Band bottom of a centred rectangular array of quantum dots with plane group cm

A particle in the infinite continuum has H = −∇²/(4π²) + V. The cell is spanned by perpendicular vectors of lengths 1 and 1.25, with the extra translation (1/2, 1/2). With centres in fractional coordinates, V = −1 in a disc of radius 0.16 centred at (0, 1/2); V = −2 in discs of radius 0.11 centred at (0.2, 0.2) and (0.3, 0.7); and V = 0 elsewhere. Bound its least energy E₀.

Bounds are rounded outwards (lower ones down, upper ones up), and each term in a sum's upper bound is rounded up. Percentage widths come from the printed numbers.

The discs fill f = 2×π×0.16²/1.25 ≈ 0.12868 and 4×π×0.11²/1.25 ≈ 0.1216425 of the cell. So ⟨V⟩ ≈ −0.371965, its variance is σ² ≈ 0.4769, and −2 ≤ E₀ ≤ −0.3719. Wave vectors are listed in the reciprocal basis, so exp(2πi G·r) is periodic for integers G = (h, j) with h + j even, and |G|² = h² + 0.64j². The ground state is periodic, and every wave but the constant has kinetic energy t = |G|² ≥ 1.64. Temple's bound is ⟨V⟩ − σ²/(1.64 − 2 − ⟨V⟩) ≥ −40.3, no better than min V. Capping all those t at 1.64 lowers H to 1.64 + V minus 1.64 times the projector on the constant. So E is a lower bound if 1.64 + V − E is positive, with harmonic mean at least 1.64. At E = −0.8903 that mean is 1/(0.12868/1.5303 + 0.1216425/0.5303 + 0.7496775/2.5303) ≈ 1.64001.

The Fourier coefficients are V(G) = Σ V f F S, where F = 2J₁(x)/x at x = 2π|G| × radius, and S is the mean of exp(−2πi G·r) over the centres. Let w sum |V(G)|² over a set of equivalent G, so that by Parseval the w total σ². Off the constant, H ≥ t − 2, so by the Schur complement any E below −0.36 with Σ w/(t − 2 − E) ≤ ⟨V⟩ − E is a lower bound. Try E = −0.6268, with F and w calculated from unrounded values:

G | count | t | x | F | S | w | w/(t − 1.3732) ≤
(1, 1) | 4 | 1.64 | 1.29, 0.89 | 0.807, 0.905 | −1, 0.095 − 0.294i | 0.04416 | 0.16552
(0, 2) | 2 | 2.56 | 1.61, 1.11 | 0.710, 0.855 | 1, −0.809 − 0.588i | 0.04171 | 0.03515
(2, 0) | 2 | 4 | 2.01, 1.38 | 0.573, 0.779 | 1, −0.809 | 0.0127 | 0.00484
(2, 2) | 4 | 6.56 | 2.57, 1.77 | 0.371, 0.656 | 1, 0.655 + 0.476i | 0.11576 | 0.02232
(1, 3) | 4 | 6.76 | 2.61, 1.80 | 0.357, 0.647 | −1, −0.25 + 0.182i | 0.03240 | 0.00602
(3, 1) | 4 | 9.64 | 3.12, 2.15 | 0.187, 0.525 | −1, −0.25 + 0.769i | 0.05117 | 0.00619
(0, 4) | 2 | 10.24 | 3.22, 2.21 | 0.158, 0.501 | 1, 0.309 + 0.951i | 0.03364 | 0.00380
(2, 4) | 4 | 14.24 | 3.79, 2.61 | 0.008, 0.359 | 1, −0.25 − 0.769i | 0.01983 | 0.00155

The remaining 0.1255, or 26% of σ², has t ≥ 14.76 and adds at most 0.00938. The total, 0.25477, is under ⟨V⟩ − E ≥ 0.25483, so E₀ ≥ −0.6268, which beats −0.8903.

Now keep all waves below t = Λ, and write [g] for a function's matrix in them. Schur's bound subtracts ([V²] − [V]²)/(Λ − 2 − E) from [V]. Capping the kinetic energy at Λ replaces [V] by [1/(Λ + V − E)]⁻¹ − Λ + E, since a positive g is at least [1/g]⁻¹. Either way, E is a lower bound if t plus that matrix has no eigenvalue below E.

waves | Λ | Ritz (upper) | Schur | capped | width/(⟨V⟩ − E₀) | time
1 | 1.64 | −0.37 | −1.06 | −0.90 | 583% | 6 ms
9 | 6.56 | −0.415 | −0.512 | −0.498 | 91% | 6 ms
23 | 14.2 | −0.456 | −0.473 | −0.472 | 18% | 7 ms
67 | 36 | −0.4618 | −0.4653 | −0.4653 | 3.8% | 21 ms
199 | 102 | −0.46272 | −0.46340 | −0.46340 | 0.75% | 0.2 s
593 | 306 | −0.46289 | −0.46303 | −0.46303 | 0.15% | 2.8 s

So −0.46303 ≤ E₀ ≤ −0.46289. The table's percentages take ⟨V⟩ − E₀ as 0.090925. From 67 waves on, the width falls about as Λ^−1.5. The Ritz state has kinetic energy 0.10, and 16% and 20% of its weight in the two sets of discs, which fill 13% and 12%.

Second-order perturbation theory has Σw/t ≈ 0.02693 + 0.01629 + 0.00318 + 0.01765 + 0.00479 + 0.00531 + 0.00329 + 0.00139, plus at most 0.00851. Its energy, in [−0.4594, −0.4507], is provably too high.

At other strengths:

V scaled by | ⟨V⟩ | capped, one wave | E₀ from 199 waves
−1 | 0.3720 | 0.2026 | [0.29934, 0.29973]
0.25 | −0.0930 | −0.1146 | [−0.09827, −0.09822]
1 | −0.3720 | −0.8903 | [−0.46340, −0.46272]
4 | −1.4879 | −6.6090 | [−3.376, −3.357]